Density-matrix bounds for the 2-silylallyl radical (C₃H₇Si) as it twists about C1–C2, (5e, 5o)

The model geometry is Cs, with these bond lengths in Å: C1–C2, C2–C3 1.38; Si–C2 1.90; C1–H1, C3–H6 1.08; C1–H2, C3–H7 1.07; Si–H3 1.46; Si–H4, Si–H5 1.46. Angles: C1–C2–Si 120°, H3–Si–C2 109°, H4–Si–C2 109°, H1–C1–C2 121°, H2–C1–C2 122°. Dihedrals: C1–C2–Si–H3 −89°, H4–Si–C2–C1 151°, H1–C1–C2–Si 179°, H2–C1–C2–Si −1°, H5–Si–C2–C1 31°. From there the two halves turn rigidly about C1–C2, until the dihedral H1–C1–C2–Si is θ = 180°, 160°, 140°, 125°, 110°, 100° and 90°. At each point H is the Coulomb Hamiltonian of 5 electrons in the 5 natural orbitals of a doublet CASSCF/6-31G solution, with 17 inner orbitals kept full. This finite model is defined by its integrals in double precision, and its lower bounds say nothing about the continuum.

Orbitals at 180° (main atomic weights):
1: σ(C1–C2); C2 2p 38%, C1 2p 37%
2: π(C–C); C2 2p 49%, C1 2p 29%
3: nonbonding; C3 2p 57%, C1 2p 42%
4: π*(C–C); C2 2p 49%, C1 2p 29%
5: σ*(C1–C2); C2 2p 28%, C1 2p 27%, C1 2s 22%

E(θ) is H's lowest doublet eigenvalue, in millihartree (mEh) from −406.426 hartree. The correlation energy will mean its depth below Φ, the high-spin determinant of these orbitals with most weight in that state. How do the lower bounds hold up along this path, and what do they prove about its shape?

Energy bounds are rounded outwards (lower ones down, upper ones up). The gaps and percentages that follow come from the printed numbers.

⟨H⟩ is linear in the one- and two-electron density matrices (the moments), so its minimum under conditions that every state obeys is a lower bound, here certified in interval arithmetic. The minimizing moments are called the optimum. With annihilators a, occupations n = a†a and their total N, ⟨B†B⟩ ≥ 0 for any linear combination B of monomials aa (D), a†a† (Q) or a†a (G). For aaa (T1) or a†aa (T2), the three-electron terms cancel in ⟨B†B + BB†⟩ ≥ 0. With S_z = S = 1/2, the sum rules are ⟨X(N↑ − 3)⟩ = ⟨X(N↓ − 2)⟩ = ⟨XS₊⟩ = 0 for X = 1 or a†a.

Full CI gives the trial state Ψ, which is numerically exact, so the gaps below are the lower bounds' own slack.
θ | natural occupations | weight of Φ | correlation energy | E ≤
180° | 1.98 1.91 1.00 0.09 0.02 | 0.92 | 66.7 | −66.984
160° | 1.98 1.90 1.00 0.10 0.02 | 0.92 | 66.8 | −63.064
140° | 1.98 1.90 1.00 0.10 0.02 | 0.91 | 64.6 | −50.718
125° | 1.99 1.89 1.00 0.11 0.01 | 0.92 | 56.4 | −40.133
110° | 1.99 1.89 1.00 0.11 0.01 | 0.94 | 48.9 | −33.172
100° | 1.99 1.89 1.00 0.11 0.01 | 0.94 | 47.5 | −31.015
90° | 1.99 1.89 1.00 0.11 0.01 | 0.94 | 47.2 | −30.218

Lower bounds, with each gap as a share of the correlation energy:
θ | DQ | DQG | DQG+T1 | DQG+T1+T2
180° | −161.7 (142%) | −69.24 (3.4%) | −67.335 (0.53%) | −67.045 (0.091%)
160° | −155.3 (138%) | −65.35 (3.4%) | −63.396 (0.50%) | −63.123 (0.088%)
140° | −132.2 (126%) | −53.08 (3.7%) | −50.981 (0.41%) | −50.764 (0.071%)
125° | −104.5 (114%) | −42.41 (4.0%) | −40.315 (0.32%) | −40.159 (0.046%)
110° | −75.7 (87%) | −35.099 (3.9%) | −33.284 (0.23%) | −33.183 (0.022%)
100° | −63.1 (68%) | −32.720 (3.6%) | −31.105 (0.19%) | −31.022 (0.015%)
90° | −58.7 (60%) | −31.784 (3.3%) | −30.296 (0.17%) | −30.222 (0.0085%)
mean seconds | 0.06 | 0.1 | 0.2 | 1.2

Next is the DQG optimum, uncertified. An eigenvalue is the least value of a condition's mean square over B with coefficients of norm 1 (– if above −10⁻⁵).
θ | DQG gap | largest difference from Ψ's occupations | T1 eigenvalue | T2 eigenvalue | gap closed by T1
180° | 2.256 | 0.0049 | −0.0025 | −0.0040 | 84%
160° | 2.286 | 0.0049 | −0.0026 | −0.0042 | 85%
140° | 2.362 | 0.0047 | −0.0028 | −0.0046 | 89%
125° | 2.277 | 0.0044 | −0.0026 | −0.0040 | 92%
110° | 1.927 | 0.0034 | −0.0022 | −0.0031 | 94%
100° | 1.705 | 0.0022 | −0.0019 | −0.0031 | 95%
90° | 1.566 | 0.0017 | −0.0020 | −0.0031 | 95%

At 180°, Ψ has the leading weights |22100⟩ 0.919, |21110⟩ 0.051, |20120⟩ 0.017 (digits are occupations of that point's natural orbitals, in order). The DQG optimum violates T2, for example on orbitals 1 [σ(C1–C2)], 2 [π(C–C)], 4 [π*(C–C)] and 5 [σ*(C1–C2)]. Take B₁ = a†₄↓a₅↑a₂↑ and B₂ = a†₅↓a₅↑a₁↑ (braces are anticommutators).
rounded mean of | Ψ | DQG
{B₁†, B₁} = n₂↑(1−n₄↓)n₅↑ + (1−n₂↑)n₄↓(1−n₅↑) = n₄↓ − n₂↑n₄↓ + n₂↑n₅↑ − n₄↓n₅↑ | 0.0229 | 0.0237
{B₂†, B₂} = n₁↑n₅↑(1−n₅↓) + (1−n₁↑)(1−n₅↑)n₅↓ | 0.0012 | 0.0002
{B₁†, B₂} = −[n₅↑ + (1−n₅↑)]a†₂↑a†₅↓a₄↓a₁↑ = −a†₂↑a†₅↓a₄↓a₁↑ | −0.0038 | −0.0053
In the last column the cross term's size exceeds the Cauchy–Schwarz limit √(0.0237×0.0002) = 0.0022. For B = B₁ + 3B₂, ⟨B†B + BB†⟩ = 0.0237 + 9×0.0002 − 6×0.0053 = −0.0063, against 0.0109 in Ψ. Alone, this 2×2 block gives E ≥ −69.17, closing 3.1% of the gap.

That optimum also violates T1, for example on orbitals 1 [σ(C1–C2)], 2 [π(C–C)] and 5 [σ*(C1–C2)]. Take B₁ = a₅↑a₂↓a₁↓ and B₂ = a₅↓a₂↑a₁↓.
rounded mean of | Ψ | DQG
{B₁†, B₁} = n₁↓n₂↓n₅↑ + (1−n₁↓)(1−n₂↓)(1−n₅↑) = 1 − n₁↓ − n₂↓ − n₅↑ + n₁↓n₂↓ + n₁↓n₅↑ + n₂↓n₅↑ | 0.0019 | 0.0012
{B₂†, B₂} = n₁↓n₂↑n₅↓ + (1−n₁↓)(1−n₂↑)(1−n₅↓) | 0.0008 | 0.0000
{B₁†, B₂} = [n₁↓ + (1−n₁↓)]a†₂↓a†₅↑a₅↓a₂↑ = a†₂↓a†₅↑a₅↓a₂↑ | 0.0010 | 0.0015
In the last column B₂ has a mean square of about zero, which by Cauchy–Schwarz leaves no room for such a cross term. For B = B₁ − B₂, ⟨B†B + BB†⟩ = 0.0012 + 0.0000 − 2×0.0015 = −0.0018, against 0.0007 in Ψ. Alone, this 2×2 block gives E ≥ −69.20, closing 1.8% of the gap.

At 140°, where the DQG gap is largest in mEh, Ψ has the leading weights |22100⟩ 0.912, |21110⟩ 0.054, |20120⟩ 0.021. The DQG optimum violates T2, for example on orbitals 1 [σ(C1–C2)], 3 [nonbonding] and 5 [σ*(C1–C2)]. Take B₁ = a†₃↓a₅↑a₃↑ and B₂ = a†₅↓a₅↑a₁↑.
rounded mean of | Ψ | DQG
{B₁†, B₁} = n₃↑(1−n₃↓)n₅↑ + (1−n₃↑)n₃↓(1−n₅↑) = n₃↓ − n₃↑n₃↓ + n₃↑n₅↑ − n₃↓n₅↑ | 0.0421 | 0.0425
{B₂†, B₂} = n₁↑n₅↑(1−n₅↓) + (1−n₁↑)(1−n₅↑)n₅↓ | 0.0014 | 0.0002
{B₁†, B₂} = −[n₅↑ + (1−n₅↑)]a†₃↑a†₅↓a₃↓a₁↑ = −a†₃↑a†₅↓a₃↓a₁↑ | 0.0054 | 0.0069
In the last column the cross term's size exceeds the Cauchy–Schwarz limit √(0.0425×0.0002) = 0.0029. For B = B₁ − 4B₂, ⟨B†B + BB†⟩ = 0.0425 + 16×0.0002 − 8×0.0069 = −0.0095, against 0.0213 in Ψ. Alone, this 2×2 block gives E ≥ −52.99, closing 3.8% of the gap.

That optimum also violates T1, for example on orbitals 1 [σ(C1–C2)], 2 [π(C–C)], 4 [π*(C–C)] and 5 [σ*(C1–C2)]. Take B₁ = a₄↓a₁↓a₁↑ and B₂ = a₅↓a₂↑a₁↓.
rounded mean of | Ψ | DQG
{B₁†, B₁} = n₁↑n₁↓n₄↓ + (1−n₁↑)(1−n₁↓)(1−n₄↓) = 1 − n₁↑ − n₁↓ − n₄↓ + n₁↑n₁↓ + n₁↑n₄↓ + n₁↓n₄↓ | 0.0352 | 0.0366
{B₂†, B₂} = n₁↓n₂↑n₅↓ + (1−n₁↓)(1−n₂↑)(1−n₅↓) | 0.0007 | −0.0001
{B₁†, B₂} = −[n₁↓ + (1−n₁↓)]a†₁↑a†₄↓a₅↓a₂↑ = −a†₁↑a†₄↓a₅↓a₂↑ | −0.0040 | −0.0051
The last column's −0.0001 for B₂ is already impossible, and the cross term makes it worse. For B = B₁ + 5B₂, ⟨B†B + BB†⟩ = 0.0366 − 25×0.0001 − 10×0.0051 = −0.0169, against 0.0127 in Ψ. Alone, this 2×2 block gives E ≥ −53.05, closing 1.3% of the gap.

At 90°, Ψ has the leading weights |22100⟩ 0.941, |20120⟩ 0.051, |02102⟩ 0.0045. The DQG optimum violates T1, for example on orbitals 1 [σ(C1–C2)], 2 [π(C2–C3)] and 4 [π*(C2–C3)]. Take B₁ = a₄↓a₁↓a₁↑ and B₂ = a₄↓a₂↓a₂↑.
rounded mean of | Ψ | DQG
{B₁†, B₁} = n₁↑n₁↓n₄↓ + (1−n₁↑)(1−n₁↓)(1−n₄↓) = 1 − n₁↑ − n₁↓ − n₄↓ + n₁↑n₁↓ + n₁↑n₄↓ + n₁↓n₄↓ | 0.0560 | 0.0559
{B₂†, B₂} = n₂↑n₂↓n₄↓ + (1−n₂↑)(1−n₂↓)(1−n₄↓) | 0.0001 | −0.0001
{B₁†, B₂} = [n₄↓ + (1−n₄↓)]a†₁↑a†₁↓a₂↓a₂↑ = a†₁↑a†₁↓a₂↓a₂↑ | 0.0026 | 0.0054
The last column's −0.0001 for B₂ is already impossible, and the cross term makes it worse. For B = B₁ − 7B₂, ⟨B†B + BB†⟩ = 0.0559 − 49×0.0001 − 14×0.0054 = −0.0246, against 0.0245 in Ψ. Alone, this 2×2 block, the better of two tried, gives E ≥ −31.716, closing 4.3% of the gap.

One point's lower bound and another's upper bound enclose E(90°) − E(180°), which the trial energies put at 36.766.
conditions | at least | at most | width over that
DQG | −31.784 − (−66.984) = 35.2 | −30.218 − (−69.24) = 39.022 | 10%
DQG+T1 | −30.296 − (−66.984) = 36.688 | −30.218 − (−67.335) = 37.117 | 1.2%
DQG+T1+T2 | −30.222 − (−66.984) = 36.762 | −30.218 − (−67.045) = 36.827 | 0.18%
DQG proves that 180° is the lowest of these points in this orbital space, whereas DQ cannot rule out 160°, 140°, 125° or 110°.